How a Zeeman field on C3 polarizes the rest of the pentadienyl cation

The pentadienyl cation, C₅H₇⁺, is the planar all-trans zigzag CH₂–CH–CH–CH–CH₂, numbered 1 to 5 in that order. Its chain bonds lie in the yz plane at ±30° to +y, with the even atoms towards +z, and all its angles are 120°. Its bonds, and their symmetric copies, are C1–C2 = 1.37, C2–C3 = 1.42 and C–H = 1.09 Å. Ĥ is the Coulomb Hamiltonian of 4 π electrons (32 more are frozen) in 5 orbitals: π₁² π₂² of Hartree–Fock (RHF) in cc-pVDZ, and the 3 virtual π combinations closest to the STO-3G space. Its rounded integrals define a finite-basis problem, not the continuum one. Energies are in Eh, with totals counted from E(RHF) = −193.129 Eh. The Fock levels are π₁ −0.658 (28% on C3), π₂ −0.553 (28% each on C2 and C4), π₃ −0.128 (42% on C3), π₄ 0.069 (28% each on C1 and C5) and π₅ 0.182 (30% on C3). Percentages are uncertified weights of orbitals on atoms and, below, of vectors in excitations i → a of the RHF determinant (only the largest are listed).

ψ is the lowest of 28 ¹A₁ states (in C₂v), with energy E₀. Let O_b be the π spin S_z on atom b, in Löwdin-orthogonalized projections of the valence STO-3G functions. Adding −εO_a to Ĥ, where a is C3, changes ⟨O_b⟩ by εR_b to first order. Bound R_b, first when b is C1. Bounds are rounded outwards. Widths are taken from the printed bounds; other table entries, intermediate steps and diagnostics use unrounded values.

As an exception, the self-response's ratio to the uncoupled one comes from the printed numbers. Its range is rounded outwards.

R_b = 2⟨f|K⁻¹|g⟩, where K = Ĥ − E₀, and f and g are O_aψ and O_bψ, both triplets. An untimed diagonalization, then verified, supplies ψ and the gap in K ⪰ Δ for each symmetry in which f has a part:
symmetry | states | lowest state | Δ | f consists of | ‖f‖ | ‖g‖ | ⟨f, g⟩
³A₁ | 21 | 74% π₁ → π₃ | 0.197 | 58% π₁ → π₃ and 37% π₁ → π₅ | 0.3458 | 0.2547 | −0.0185

For any x and y, with residuals r = f − Kx and s = g − Ky, J = ⟨f, y⟩ + ⟨x, s⟩ is off by ⟨r|K⁻¹|s⟩. As ‖2K⁻¹ − 1/Δ‖ ≤ 1/Δ, R_b lies in 2J + (⟨r, s⟩ ± ‖r‖‖s‖)/Δ (Barnsley–Robinson). With x = y = 0 this is (−0.01847 ± 0.3458×0.2547)/0.197 ≈ [−0.55, 0.36]. Taking x = f/ω, with f's mean excitation energy ω = 0.300, and y likewise, gives −0.2862 + (0.0004641 ± 0.1446×0.06438)/0.197 ≈ [−0.332, −0.236]. Later rows make J stationary in larger spaces: the span of O_cψ over all atoms c, or excitations of the determinant. Widths are relative to the uncertified R_b = −0.298.
x and y | dimension | ms | 2J | centre shift | ± | R_b | relative width | R_a
x = y = 0 | 0 | 0.6 | 0 | −0.094 | 0.447 | [−0.55, 0.36] | 305% | [0.00, 1.22]
x ∝ f, y ∝ g | 1 | 0.8 | −0.2862 | 0.0024 | 0.0472 | [−0.332, −0.236] | 32% | [0.79, 1.01]
span of all O_cψ | 2 | 1 | −0.2862 | −0.0159 | 0.0253 | [−0.328, −0.276] | 17% | [0.84, 1.01]
singles | 3 | 0.8 | −0.243 | −0.103 | 0.225 | [−0.58, −0.12] | 154% | [0.76, 1.36]
up to doubles | 11 | 0.9 | −0.259 | −0.083 | 0.2 | [−0.55, −0.14] | 138% | [0.80, 1.33]
up to triples | 20 | 0.9 | −0.298414 | −0.000216 | 0.000216 | [−0.29885, −0.29841] | 0.15% | [0.9074, 0.9089]

The 2 vectors made from the correlated ψ give an interval 7.9 times narrower than the 11 excitations of the determinant.

For all atoms, beside the uncertified sum over uncoupled RHF orbitals:
b | bonds from C3 | ⟨f, g⟩ | uncoupled | x ∝ f, y ∝ g | span of all O_cψ | up to triples | first of all the trial spaces to fix the sign
C3 | 0 | 0.1196 | 0.325 | [0.79, 1.01] | [0.84, 1.01] | [0.9074, 0.9089] | x ∝ f, y ∝ g
C2, C4 | 1 | −0.0413 | −0.087 | [−0.25, −0.12] | [−0.191, −0.128] | [−0.15559, −0.15531] | x ∝ f, y ∝ g
C1, C5 | 2 | −0.0185 | −0.075 | [−0.332, −0.236] | [−0.328, −0.276] | [−0.29885, −0.29841] | x ∝ f, y ∝ g

Alternation of the sign with the number of bonds provably fails at C1. By the best bounds on R_a, the self-response is 2.79 to 2.80 times the uncoupled one.